Intermediate Hamiltonians for a Gaussian shell

In the continuum in three dimensions, H = −∇² + V(r) (ħ = 1, mass ½), with V(r) = −10e^(−(r − 2)²). Bound the lowest level E with ℓ = 0 and with ℓ = 1, by splitting off a solvable Coulomb Hamiltonian H₀ and projecting the rest on N functions. Errors, in brackets, are relative to the binding energy.

Bounds are rounded outwards (lower ones down, upper ones up), and the Sturmians' κ and Z in the safe direction. Errors come from the printed numbers.

Write H = H₀ + W with W > 0. By Cauchy–Schwarz, W ≥ Σ|i⟩(B⁻¹)ᵢⱼ⟨j| for any N functions, where Bᵢⱼ = ⟨i|1/W|j⟩. Bazley takes H₀'s lowest eigenstates, so the levels are bounded below by those of an N×N matrix, but capped at the first level of H₀ that is left out. Ritz's upper bound uses ⟨i|W|j⟩ in place of B⁻¹. Integrals and eigenvalues are enclosed in interval arithmetic, and errors are measured from the middle of a validated node count's interval. The tables give that matrix's lowest eigenvalue, the cap, and the resulting bounds.

For ℓ = 0, −7.2127 < E < −7.2126, and the next level is between −2.464 and −2.463. The base potential −22/r leaves W = 22/r − 10e^(−(r − 2)²). H₀'s levels begin −121, −30.25 and −121/9, and its first two reduced radial functions are r e^(−11r) and (1 − 11r/2)r e^(−11r/2). In the first, ⟨1/W⟩ ≈ 0.00622194, whose inverse 160.722 replaces ⟨W⟩ ≈ 241.677. For N = 2, with normalized functions, B ≈ [[0.006221942, −0.002359815], [−0.002359815, 0.02665515]] and B⁻¹ ≈ [[166.306, 14.7233], [14.7233, 38.8197]].
N | matrix's lowest | cap | lower | Ritz | lower, next level
1 | 39.72 | −30.25 | −30.3 (320%) | 121 (1780%) | −30.3 (1130%)
2 | 3.40 | −121/9 | −13.45 (86%) | 6.4 (189%) | −13.5 (448%)
3 | −8.281 | −7.5625 | −8.29 (15%) | −2.87 (60%) | −7.57 (207%)
4 | −7.843 | −4.84 | −7.85 (8.8%) | −6.94 (3.8%) | −4.84 (96%)
6 | −7.623 | −121/49 | −7.63 (5.8%) | −7.07 (2.0%) | −3.24 (32%)
The cap sets the lower bound on E at N = 1 and 2.

The deeper base −34/r, tuned for N = 6, has the levels −289, −72.25 and −289/9. In its lowest state, ⟨1/W⟩ ≈ 0.00259814, whose inverse 384.891 replaces ⟨W⟩ ≈ 577.737. For N = 2, with normalized functions, B ≈ [[0.002598137, −0.0009716557], [−0.0009716557, 0.01051287]] and B⁻¹ ≈ [[398.671, 36.8473], [36.8473, 98.5271]].
N | matrix's lowest | cap | lower | Ritz | lower, next level
1 | 95.9 | −72.25 | −72.3 (902%) | 289 (4110%) | −72.3 (2830%)
2 | 12.33 | −289/9 | −32.2 (346%) | 17.5 (343%) | −32.2 (1210%)
3 | 0.614 | −289/16 | −18.1 (151%) | 2.32 (132%) | −18.1 (635%)
4 | −6.090 | −11.56 | −11.56 (60%) | −4.21 (42%) | −11.56 (369%)
6 | −7.2581 | −289/49 | −7.259 (0.64%) | −7.153 (0.83%) | −5.90 (139%)
The cap sets the lower bound on E at N = 1, 2, 3 and 4.

Bound Coulomb states are not complete, but the Sturmians Sₙ, which are r e^(−κr) times Laguerre polynomials orthonormal in the weight 1/r, are. With a base −Z/r, they make H₀ + κ² diagonal, with entries 2κ(n + 1) − Z for n = 0, 1, …. Projecting W on Sₙ/r then proves E ≥ −κ² if that diagonal plus B⁻¹ is positive, and no omitted entry is negative. Any Z ≥ 22 keeps W positive, and Z is taken about as large as the omitted entries allow. The Ritz column uses its own κ, at which −κ² is its result. For N = 1, κ = 5.5 and Z = 22 give the entries −11 and 0, and B⁻¹ ≈ 21.8934 lifts the first to 11. For N = 2, κ = 3.67 and Z = 22 give the entries −14.66, −7.32 and 0.02. Then B ≈ [[0.0460732, −0.00129979], [−0.00129979, 0.0505950]], and the sum [[7.06033, 0.557997], [0.557997, 12.4591]] has determinant 88.
N | κ | Z | lower | Sturmian Ritz | time
1 | 5.5 | 22 | −30.3 (320%) | −2.01 (72%) | 60 ms
2 | 3.67 | 22 | −13.47 (87%) | −4.08 (43%) | 0.2 s
3 | 2.81 | 22.4 | −7.90 (9.5%) | −5.90 (18%) | 0.4 s
4 | 2.726 | 27.2 | −7.44 (3.2%) | −6.86 (4.9%) | 0.5 s
6 | 2.6922 | 37 | −7.248 (0.49%) | −7.123 (1.2%) | 0.9 s
From below, six Sturmians beat the best result with six bound states.

For ℓ = 1, −6.6293 < E < −6.6292, and the next level is between −1.670 and −1.669. With the base −22/r, H₀'s levels begin −30.25, −121/9 and −7.5625, and its first two reduced radial functions are r²e^(−11r/2) and (1 − 11r/6)r²e^(−11r/3). In the first, ⟨1/W⟩ ≈ 0.0217343, whose inverse 46.0102 replaces ⟨W⟩ ≈ 59.4336. For N = 2, with normalized functions, B ≈ [[0.02173432, −0.01118631], [−0.01118631, 0.1440501]] and B⁻¹ ≈ [[47.9257, 3.72170], [3.72170, 7.23104]].
N | matrix's lowest | cap | lower | Ritz | lower, next level
1 | 15.76 | −121/9 | −13.45 (103%) | 29.2 (540%) | −13.5 (709%)
2 | −6.780 | −7.5625 | −7.57 (14%) | 0.13 (102%) | −7.57 (353%)
3 | −7.340 | −4.84 | −7.34 (11%) | −6.30 (5.0%) | −4.84 (190%)
4 | −7.255 | −121/36 | −7.26 (9.5%) | −6.33 (4.5%) | −3.37 (102%)
6 | −7.251 | −121/64 | −7.26 (9.5%) | −6.35 (4.2%) | −2.28 (37%)
The cap sets the lower bound on E at N = 1 and 2.

The deeper base −41/r, tuned for N = 6, has the levels −1681/16, −1681/36 and −1681/64. In its lowest state, ⟨1/W⟩ ≈ 0.00597841, whose inverse 167.269 replaces ⟨W⟩ ≈ 209.637. For N = 2, with normalized functions, B ≈ [[0.005978410, −0.002161268], [−0.002161268, 0.01553185]] and B⁻¹ ≈ [[176.129, 24.5084], [24.5084, 67.7942]].
N | matrix's lowest | cap | lower | Ritz | lower, next level
1 | 62.21 | −1681/36 | −46.7 (604%) | 105 (1680%) | −46.7 (2700%)
2 | 11.09 | −1681/64 | −26.3 (297%) | 15.1 (328%) | −26.3 (1480%)
3 | −1.393 | −16.81 | −16.9 (155%) | 0.96 (114%) | −16.9 (912%)
4 | −6.471 | −1681/144 | −11.68 (76%) | −5.73 (14%) | −11.7 (601%)
6 | −6.6481 | −1681/256 | −6.649 (0.30%) | −6.51 (1.8%) | −6.57 (294%)
The cap sets the lower bound on E at N = 1, 2, 3 and 4.

With Sturmians, the entries are 2κ(n + 2) − Z. For N = 1, κ = 3.67 and Z = 22 give the entries −7.32 and 0.02, and B⁻¹ ≈ 20.4893 lifts the first to 13. For N = 2, κ = 2.75 and Z = 22 give the entries −11, −5.5 and 0. Then B ≈ [[0.05797471, −0.02983687], [−0.02983687, 0.1417747]], and the sum [[8.34406, 4.07101], [4.07101, 2.41020]] has determinant 3.5.
N | κ | Z | lower | Sturmian Ritz | time
1 | 3.67 | 22 | −13.47 (103%) | −2.92 (56%) | 70 ms
2 | 2.75 | 22 | −7.57 (14%) | −5.10 (23%) | 0.2 s
3 | 2.63 | 26.2 | −6.92 (4.4%) | −6.20 (6.5%) | 0.3 s
4 | 2.592 | 31 | −6.719 (1.4%) | −6.20 (6.5%) | 0.4 s
6 | 2.5782 | 41 | −6.648 (0.28%) | −6.51 (1.8%) | 0.7 s
From below, six Sturmians beat the best result with six bound states.